One electron on the bare nuclei of C₂H₅NO₂Si (SMILES O=[N+]([O-])/C=C\[SiH3])

The 11 nuclei of C₂H₅NO₂Si are fixed by this idealized Z-matrix, in bohr and degrees:
O1
N2 O1 2.35
O3 N2 2.35 O1 125
C4 N2 2.75 O1 120 O3 180
C5 C4 2.55 N2 125 O1 0
Si6 C5 3.45 C4 133 N2 0
H7 C4 2.05 N2 110 O1 180
H8 C5 2.05 C4 116 N2 180
H9 Si6 2.8 C5 108 C4 180
H10 Si6 2.8 C5 110 C4 60
H11 Si6 2.8 C5 110 C4 −60
One nonrelativistic electron in ℝ³ has H = −½Δ − Σ Zᵢ/rᵢ in atomic units. We enclose the deepest levels of this ion, C₂H₅NO₂Si⁵³⁺.

Bounds are rounded outwards (lower ones down, upper ones up). Percentages come from the printed numbers.

Near a nucleus Z, the other 10 attract by Φ + U₁ + U₂ + …, where the multipole Uₗ has the angular mean square (Mₗrˡ)²/(2l+1), so M₁ is the field. Its 1s level should be near e = −Z²/2 − Φ. Distances are shown rounded, but all sums use them unrounded.
O1: Φ = 7/2.35 + 8/4.17 + 6/4.42 + 6/5.39 + 14/5.79 + 1/6.09 + 1/7.42 + 1/8.58 + 2×1/5.66 ≈ 10.554, so e ≈ −42.554. The fields, 1.3 from N2, 0.46 from O3, 0.42 from Si6, 0.31 from C4 and 6 more, combine to M₁ = 2.10; M₂ = 0.627 and M₃ = 0.246.
N2: Φ = 2×8/2.35 + 6/2.75 + 6/4.70 + 14/6.49 + 1/3.95 + 1/6.48 + 1/9.06 + 2×1/6.84 ≈ 13.235, so e ≈ −37.735. The fields, 1.4 from O1, 1.4 from O3, 0.79 from C4, 0.33 from Si6 and 6 more, combine to M₁ = 0.366; M₂ = 0.896 and M₃ = 0.495.
O3: Φ = 8/4.17 + 7/2.35 + 6/4.31 + 6/6.70 + 14/8.82 + 1/4.45 + 1/8.21 + 1/11.3 + 2×1/9.08 ≈ 9.429, so e ≈ −41.429. The fields, 1.3 from N2, 0.46 from O1, 0.32 from C4, 0.18 from Si6 and 6 more, combine to M₁ = 2.31; M₂ = 0.690 and M₃ = 0.247.
Si6: Φ = 8/5.79 + 7/6.49 + 8/8.82 + 6/5.51 + 6/3.45 + 1/7.39 + 1/4.60 + 3×1/2.8 ≈ 7.618, so e ≈ −105.618. The fields, 0.50 from C5, 0.24 from O1, 0.20 from C4, 0.17 from N2 and 6 more, combine to M₁ = 1.02; M₂ = 0.165 and M₃ = 0.071.

Cutting space into disjoint balls and their exterior, with Neumann conditions, lowers every level. For a nucleus alone in a ball of radius d, the slopes of hydrogen's regular s and p solutions at Zd give floors, in units of Z²: Si (d = 1) has its first two levels above −0.501×196 and −0.127×196; O (d = 0.7) has its first two levels above −0.503×64 and −0.181×64; N (d = 0.8) has its first two levels above −0.503×49 and −0.181×49; C (d = 0.7) has no level under −0.522×36; H (d = 0.6) has no level under −2.557. In Si6's ball the others attract by at most Σ Z/(distance − 1) ≈ 8/4.79 + 7/5.49 + 8/7.82 + 6/4.51 + 6/2.45 + 1/6.39 + 1/3.60 + 3×1/1.8, which rounds up to 9.9. The exterior's potential is harmonic, so it is lowest on some ball's surface. For each ball, here are that attraction, the floors under its first two levels, and the floor under the potential on its surface.
ball | others | first | second | surface
O1 | 13.1 | −45.3 | −24.7 | −24.6
N2 | 18.4 | −43.1 | −27.3 | −27.2
O3 | 11.7 | −43.9 | −23.3 | −23.2
C4 | 15.5 | −34.3 | – | −24.1
C5 | 14.9 | −33.7 | – | −23.5
Si6 | 9.9 | −108.1 | −34.8 | −23.9
H7 (the worst H) | 14.2 | −16.8 | – | −15.9
So at most 4 levels lie under ρ = −34.8, set by Si6's second level, and the ground energy is at least −108.1, against −1458 for the united atom. The balls tried give no ρ a full hartree above the 1s levels of C, so those aren't enclosed.

With that count, Temple's lower bound lies about σ²/(−34.8 − e) under the energy of a trial function with variance σ². A plain 1s has σ² ≈ M₁²/Z² + 9M₂²/2Z⁴ + 45M₃²/Z⁶. The factor 1 + Σ Uₗ(1/(lZ²) + r/((l+1)Z)), over l ≤ L, cancels those multipoles and gains about 9M₁²/4Z⁴ + 15M₂²/2Z⁶ + 525M₃²/8Z⁸.
O1: σ² ≈ 2.10²/64 + 0.627²/910 + 0.246²/5825 ≈ 0.069, and with every remainder bounded it is at most 0.070, costing 0.070/7.75 = 0.0090. Polarizing gains 0.0024 + 1.1×10⁻⁵ + 2.4×10⁻⁷, and leaves σ² ≤ 0.00065, 6.3×10⁻⁵, 4.8×10⁻⁵ for L = 1, 2, 3.
N2: σ² ≈ 0.366²/49 + 0.896²/534 + 0.495²/2614 ≈ 0.0043, and with every remainder bounded it is at most 0.0044, costing 0.0044/2.94 = 0.0015. Polarizing gains 0.00013 + 5.1×10⁻⁵ + 2.8×10⁻⁶, and leaves σ² ≤ 0.0017, 0.00011, 6.5×10⁻⁶ for L = 1, 2, 3.
O3: σ² ≈ 2.31²/64 + 0.690²/910 + 0.247²/5825 ≈ 0.084, and with every remainder bounded it is at most 0.084, costing 0.084/6.63 = 0.013. Polarizing gains 0.0029 + 1.4×10⁻⁵ + 2.4×10⁻⁷, and leaves σ² ≤ 0.00085, 8.6×10⁻⁵, 6.9×10⁻⁵ for L = 1, 2, 3.
Si6: σ² ≈ 1.02²/196 + 0.165²/8537 + 0.071²/167323 ≈ 0.0053, and with every remainder bounded it is at most 0.0054, costing 0.0054/70.8 = 7.6×10⁻⁵. Polarizing gains 6.1×10⁻⁵ + 2.7×10⁻⁸ + 2.2×10⁻¹⁰, and leaves σ² ≤ 3.7×10⁻⁶, 5.9×10⁻⁸, 2.8×10⁻⁸ for L = 1, 2, 3.

Lehmann's method treats the 4 functions together: if (H−λ)(H−ρ) is negative on the span of m of them, m levels lie between λ and ρ. Terms between sites are bounded by Cauchy–Schwarz. This and Ritz's upper bounds take 0.5 s of interval arithmetic. The table has each level's enclosure without polarization, its widths before rounding as L grows, and the best enclosure.
level | near | L=0 | widths at L=1, 2, 3 | best | width/Φ
1 | Si6 | [−105.618480, −105.618404] | 5×10⁻⁸, 8×10⁻¹⁰, 3×10⁻¹⁰ | [−105.618465485, −105.618465483] | 3×10⁻⁸%
2 | O1 | [−42.5626, −42.5535] | 8×10⁻⁵, 7×10⁻⁶, 5×10⁻⁶ | [−42.555981, −42.555975] | 6×10⁻⁵%
3 | O3 | [−41.442, −41.428] | 0.0001, 1×10⁻⁵, 9×10⁻⁶ | [−41.431479, −41.431469] | 0.0001%
4 | N2 | [−37.7365, −37.7349] | 0.0006, 4×10⁻⁵, 2×10⁻⁶ | [−37.735130, −37.735126] | 3×10⁻⁵%

The O levels spread over at least 1.12, from O1 up to O3. To more digits O3's e is in [−41.4285190, −41.4285189], so level 3 lies between 0.00295 and 0.00297 below it. The balls' −108.1 was 2.3% too low.